Bounds on the spin states of a dimer of σ-, π- and δ-bonded ions with five electrons

The cluster has eight orbitals and five electrons, with model parameters in eV:
- ion A: orbitals σ, π, π′ and δ at ε = 0, with π, π′ and δ raised by 0.5; U = 4, J = 0.8
- ion B: orbitals σ, π, π′ and δ at ε = −0.5, with π, π′ and δ raised by 0.5; U = 4, J = 0.8
Each atom has Σ εᵢnᵢ + U Σ nᵢ↑nᵢ↓, plus Kanamori's (U − 5J/2)nᵢnⱼ − 2J Sᵢ·Sⱼ + J(c†ᵢ↑c†ᵢ↓cⱼ↓cⱼ↑ + h.c.) for each pair of its orbitals. The hopping −t Σσ (c†ᵢσ cⱼσ + h.c.) has t = 1.2 for A(σ)–B(σ); t = 0.6 for A(π)–B(π) and A(π′)–B(π′); t = 0.15 for A(δ)–B(δ).

E(S) is this finite model's lowest energy with total spin S, measured from 6.4 eV, the rounded minimum without hopping. Which spin is lowest, and how much of the Hilbert space does a proof need?

Bounds are rounded outwards (lower ones down, upper ones up). Unless stated otherwise, differences and percentages come from the printed numbers.

Write n(s) for an atom with n electrons and spin s. The atomic multiplets used below are
- A: 1(1/2) at 0 and 0.5; 2(1) at 2.1 and 2.6; 2(0) at 3.7; 3(3/2) at 5.8 and 6.3; 3(1/2) at 7.954 and 8.2
- B: 2(1) at 1.1 and 1.6; 3(3/2) at 4.3 and 4.8; 3(1/2) at 6.454 and 6.7; 4(2) at 9.1

Sort the states of spin S into classes by the multiplet on each atom. If a state's parts have lengths xₖ, then ⟨H⟩ ≥ Σ fₖxₖ² − 2Σ τₖₗxₖxₗ, where fₖ is class k's atomic energy and τₖₗ, for l < k, is the norm of the hopping between two classes. So this comparison matrix's lowest eigenvalue bounds E(S) from below. H also conserves the parity of the electron count in each of {A(σ), B(σ)}, {A(π), B(π)}, {A(π′), B(π′)} and {A(δ), B(δ)}, so each parity sector can have its own matrix, and E(S) is at least the least of their bounds. Numerically a lowest state lies in (even, even, odd, even) for S = 1/2, (even, odd, odd, odd) for S = 3/2 and (odd, odd, odd, even) for S = 5/2. There the matrix has 62 classes for S = 1/2, 28 classes for S = 3/2 and six classes for S = 5/2, of which the table lists the main ones.

class | A B | f | τ to earlier rows, S = 1/2 | τ to earlier rows, S = 3/2 | τ to earlier rows, S = 5/2 | x² at the bound, S = 3/2 | true weight
1 | 2(1) 3(3/2) | 0 | – | – | no such state | 0.348 | 0.438
2 | 2(1) 3(3/2) | 2.1 + 4.8 − 6.4 = 0.5 | no such state | no such state | – | – | –
3 | 2(1) 3(3/2) | 2.6 + 4.3 − 6.4 = 0.5 | no such state | no such state | – | – | –
4 | 3(3/2) 2(1) | 0.5 | 0.200 to 1 | 0.618 to 1 | no such state | 0.197 | 0.217
5 | 3(3/2) 2(1) | 5.8 + 1.6 − 6.4 = 1 | no such state | no such state | 0.849 to 2, 1.20 to 3 | – | –
6 | 3(3/2) 2(1) | 6.3 + 1.1 − 6.4 = 1 | no such state | no such state | 0.849 to 3 | – | –
7 | 2(0) 3(3/2) | 1.6 | no such state | – | no such state | 0.046 | 0.039
8 | 2(1) 3(1/2) | 2.4 | 0.803 to 4 | 0.636 to 4 | no such state | 0.064 | 0.035
9 | 2(1) 3(1/2) | 2.654 | 1.25 to 4 | 0.987 to 4 | no such state | 0.056 | 0.047
10 | 1(1/2) 4(2) | 2.7 | no such state | 0.528 to 1, 0.681 to 7 | no such state | 0.025 | 0.029
11 | 3(1/2) 2(1) | 2.9 | 0.803 to 1, 0.300 to 8, 0.441 to 9 | 0.636 to 1, 0.862 to 7, 0.505 to 8, 0.883 to 9 | no such state | 0.056 | 0.026
12 | 3(1/2) 2(1) | 3.154 | 1.25 to 1, 0.441 to 8, 0.0283 to 9 | 0.987 to 1, 0.764 to 7, 0.883 to 8, 0.0875 to 9 | no such state | 0.064 | 0.067
13 | 1(1/2) 4(2) | 3.2 | no such state | no such state | 1.20 to 2, 0.849 to 3 | – | –
14 | 2(0) 3(1/2) | 4 | 0.749 to 11, 0.764 to 12 | no such state | no such state | – | –
the rest | … | … | … | … | … | 0.144 | 0.102

With their entries unrounded, the whole matrices' lowest eigenvalues are at least −1.737, −1.765 and −1.265. Next, keep all states below a cut in f. Alone they give an upper bound. Keeping their coupling to the rest, whose own block is replaced by floors from its comparison matrix, gives a lower bound. For S = 3/2 the cuts keep 30, 230, 375, 496 and 501 of 504 states. The last row is a verified diagonalization, and the others took 7.4 s in all.

method | E(1/2) | E(3/2) | E(5/2)
classes by charge alone | ≥ −2.963 | ≥ −2.934 | ≥ −1.836
classes by multiplet | ≥ −2.001 | ≥ −1.915 | ≥ −1.265
classes by multiplet and parity | ≥ −1.737 | ≥ −1.765 | ≥ −1.265
cut at 1 eV | [−1.737, −0.147] | [−1.765, −0.416] | [−1.265, −0.709]
cut at 3 eV | [−1.737, −0.456] | [−1.765, −0.701] | [−1.265, −0.908]
cut at 6 eV | [−1.392, −0.810] | [−1.380, −1.009] | [−1.265, −1.264]
cut at 10 eV | [−1.258, −1.236] | [−1.378, −1.363] | [−1.265, −1.264]
cut at 16 eV | [−1.258, −1.253] | [−1.378, −1.377] | [−1.265, −1.264]
all states | [−1.2572, −1.2571] | [−1.3773, −1.3772] | [−1.2650, −1.2649]

For S = 3/2 the multiplet bound in the sector shown misses the last row's upper end by 0.3878 eV, or 28% of |E(3/2)|, which measures the gain from hopping. Making the true state's couplings between classes all negative accounts for 22% of the unrounded slack; that part is interference around loops of classes. The ground state is a quartet, and the sextet is 112.2 to 112.4 meV higher. Given its upper bound, the rows down to the cut at 10 eV already exclude the other spins shown.

With every hopping scaled, the bound by multiplet and parity and a numerical eigenvector give these brackets.

factor | E(1/2) | E(3/2) | E(5/2) | width/|E(3/2)|
0.25 | [−0.0856, −0.0781] | [−0.101, −0.089] | [−0.1067, −0.1032] | 13%
0.5 | [−0.366, −0.314] | [−0.426, −0.353] | [−0.333, −0.319] | 21%
1.5 | [−3.955, −2.686] | [−3.587, −2.830] | [−2.37579, −2.37578] | 27%
2 | [−6.464, −4.380] | [−5.573, −4.461] | [−3.51809, −3.51808] | 25%